24 free fermions in a polyomino of 16 squares

· · A · · · ·
· · B C D E F
· G H I J · ·
· K L M N · ·
O P · · · · ·

A to P are unit squares. Spinless fermions fill the lowest 24 levels λₙ of the continuum −∇² in their union, which has hard walls. Bound each level and the total energy. Is Weyl's two-term formula a bound?

Bounds are rounded outwards (lower ones down, upper ones up). Gaps and percentages come from the printed numbers.

With area 16, the Li–Yau bound on the sum is 2π×24²/16 ≥ 226.1. Cutting the region into rectangles, and freeing each side that isn't entirely wall, lowers every level. A rectangle's levels are π² times the sum of (half-waves/length)² along x and y:

piece | size | hard on | levels/π²
AB, GK | 1×2 | left, top | (1/2)² + (1/4)² = 5/16; (1/2)² + (3/4)² = 13/16; (1/2)² + (5/4)² = 29/16; too high: (3/2)² + (1/4)² = 37/16
CD | 2×1 | top | 0 + (1/2)² = 1/4; (1/2)² + (1/2)² = 1/2; 1 + (1/2)² = 5/4; 0 + (3/2)² = 9/4; too high: (1/2)² + (3/2)² = 5/2
EF | 2×1 | right, bottom, top | (1/4)² + 1 = 17/16; (3/4)² + 1 = 25/16; too high: (5/4)² + 1 = 41/16
HIJLMN | 3×2 | right, bottom | (1/6)² + (1/4)² = 13/144; (1/2)² + (1/4)² = 5/16; (1/6)² + (3/4)² = 85/144; (5/6)² + (1/4)² = 109/144; (1/2)² + (3/4)² = 13/16; (5/6)² + (3/4)² = 181/144; (7/6)² + (1/4)² = 205/144; (1/6)² + (5/4)² = 229/144; (1/2)² + (5/4)² = 29/16; (7/6)² + (3/4)² = 277/144; too high: (5/6)² + (5/4)² = 325/144
OP | 2×1 | left, right, bottom | (1/2)² + (1/2)² = 1/2; 1 + (1/2)² = 5/4; too high: (1/2)² + (3/2)² = 5/2

Hard partitions raise every level:

piece | size | levels/π²
A, O | 1×1 | 1 + 1 = 2; too high: 1 + 2² = 5
BCDHIJLMN | 3×3 | (1/3)² + (1/3)² = 2/9; (1/3)² + (2/3)² = 5/9; (2/3)² + (1/3)² = 5/9; (2/3)² + (2/3)² = 8/9; (1/3)² + 1 = 10/9; 1 + (1/3)² = 10/9; (2/3)² + 1 = 13/9; 1 + (2/3)² = 13/9; (1/3)² + (4/3)² = 17/9; (4/3)² + (1/3)² = 17/9; 1 + 1 = 2; (2/3)² + (4/3)² = 20/9; (4/3)² + (2/3)² = 20/9; 1 + (4/3)² = 25/9; (4/3)² + 1 = 25/9; (1/3)² + (5/3)² = 26/9; (5/3)² + (1/3)² = 26/9; too high: (2/3)² + (5/3)² = 29/9
EF | 2×1 | (1/2)² + 1 = 5/4; 1 + 1 = 2; too high: (3/2)² + 1 = 13/4
GKP | 1×3 | 1 + (1/3)² = 10/9; 1 + (2/3)² = 13/9; 1 + 1 = 2; 1 + (4/3)² = 25/9; too high: 1 + (5/3)² = 34/9

Crouzeix–Raviart levels μₙ on triangles of diameter at most h give 1/λₙ ≤ 1/μₙ + (0.1893h)² (Liu). This proves λ₂₇ ≥ 28.2, which lets the Lehmann–Goerisch method turn 26 piecewise polynomial Ritz functions into lower bounds. Level by level, there are four lower bounds and two upper ones:

n | ≥ cut | ≥ enclosing 7×5 box | ≥ Liu | ≥ Lehmann | ≤ Ritz | ≤ partitioned
1 | 0.89 | 0.59 | 1.89 | 1.9057 | 1.9058 | 2.20
2 | 2.46 | 1.20 | 3.92 | 3.9533 | 3.9534 | 5.49
3 | 3.08 | 1.78 | 5.19 | 5.2326 | 5.2327 | 5.49
4 | 3.08 | 2.20 | 6.25 | 6.3217 | 6.3218 | 8.78
5 | 3.08 | 2.38 | 8.23 | 8.3238 | 8.3240 | 10.97
6 | 4.93 | 3.39 | 8.93 | 9.0860 | 9.0861 | 10.97
7 | 4.93 | 3.61 | 9.78 | 9.8993 | 9.8994 | 10.97
8 | 5.82 | 3.75 | 10.41 | 10.5639 | 10.5640 | 12.34
9 | 7.47 | 4.35 | 11.49 | 11.6082 | 11.6083 | 14.26
10 | 8.01 | 4.80 | 12.05 | 12.2035 | 12.2037 | 14.26
11 | 8.01 | 5.36 | 12.59 | 12.7527 | 12.7529 | 14.26
12 | 8.01 | 5.43 | 13.52 | 13.7300 | 13.7302 | 18.65
13 | 10.48 | 6.51 | 15.18 | 15.4146 | 15.4148 | 18.65
14 | 12.33 | 6.61 | 15.79 | 16.0498 | 16.0500 | 19.74
15 | 12.33 | 6.77 | 17.03 | 17.2840 | 17.2844 | 19.74
16 | 12.40 | 7.12 | 17.48 | 17.7812 | 17.7814 | 19.74
17 | 14.05 | 7.64 | 18.32 | 18.5999 | 18.6006 | 19.74
18 | 15.42 | 8.12 | 19.35 | 19.7391 | 19.7393 | 19.74
19 | 15.69 | 8.58 | 19.93 | 20.3400 | 20.3406 | 21.94
20 | 17.88 | 8.83 | 20.62 | 21.0293 | 21.0302 | 21.94
21 | 17.88 | 9.53 | 22.57 | 23.1036 | 23.1050 | 27.42
22 | 17.88 | 10.07 | 23.43 | 23.9881 | 23.9904 | 27.42
23 | 18.98 | 10.26 | 23.91 | 24.3817 | 24.3893 | 27.42
24 | 22.20 | 10.67 | 25.26 | 25.9013 | 25.9084 | 28.52

Below, bracketing sums the cut and partitioned columns, and the finer Liu row and the last row sum theirs. The other rows are separate runs. Rows with a polynomial degree use Lehmann–Goerisch and Ritz, on meshes that are plain or graded towards the re-entrant corners. Liu's totals are compared with the last upper bound.

method | size | total ≥ | total ≤ | gap/upper | time
bracketing | 6 and 5 pieces | 247 | 401 | 38% | –
Liu, h = 0.50 | 360 edges | 275.6 | – | 21% | 70 ms
Liu, h = 0.13 | 6048 edges | 343.1 | – | 1.8% | 1.2 s
degree 2 | 105 functions | no bound, as Ritz value 26 is 33.60 | 386.3 | – | 10 ms
degree 3 | 253 functions | no bound, as Ritz value 26 is 28.37 | 352.0 | – | 20 ms
degree 3, graded | 763 functions | 320 | 351 | 8.8% | 0.1 s
degree 5, graded | 3641 functions | 349.193 | 349.217 | 0.0069% | 0.6 s

With perimeter 24, Weyl's (16λ − 24√λ)/(4π) = n − 1/2 gives 2.98, 4.28, 5.47, 6.60, 7.70, 8.76, 9.80, 10.8, 11.8, 12.8, 13.8, 14.8, 15.8, 16.7, 17.7, 18.7, 19.6, 20.5, 21.5, 22.4, 23.3, 24.3, 25.2, 26.1. It is over 0.6% too high for n = 1, 2, 3, 4, 8, 9, 10, 11, 12, 13, 14, 15, 16, 17, 18, 19, 20, 21, 22, 23 and 24 and over 0.6% too low for n = 5, 6 and 7, so it bounds the levels from neither side. Its total is 361.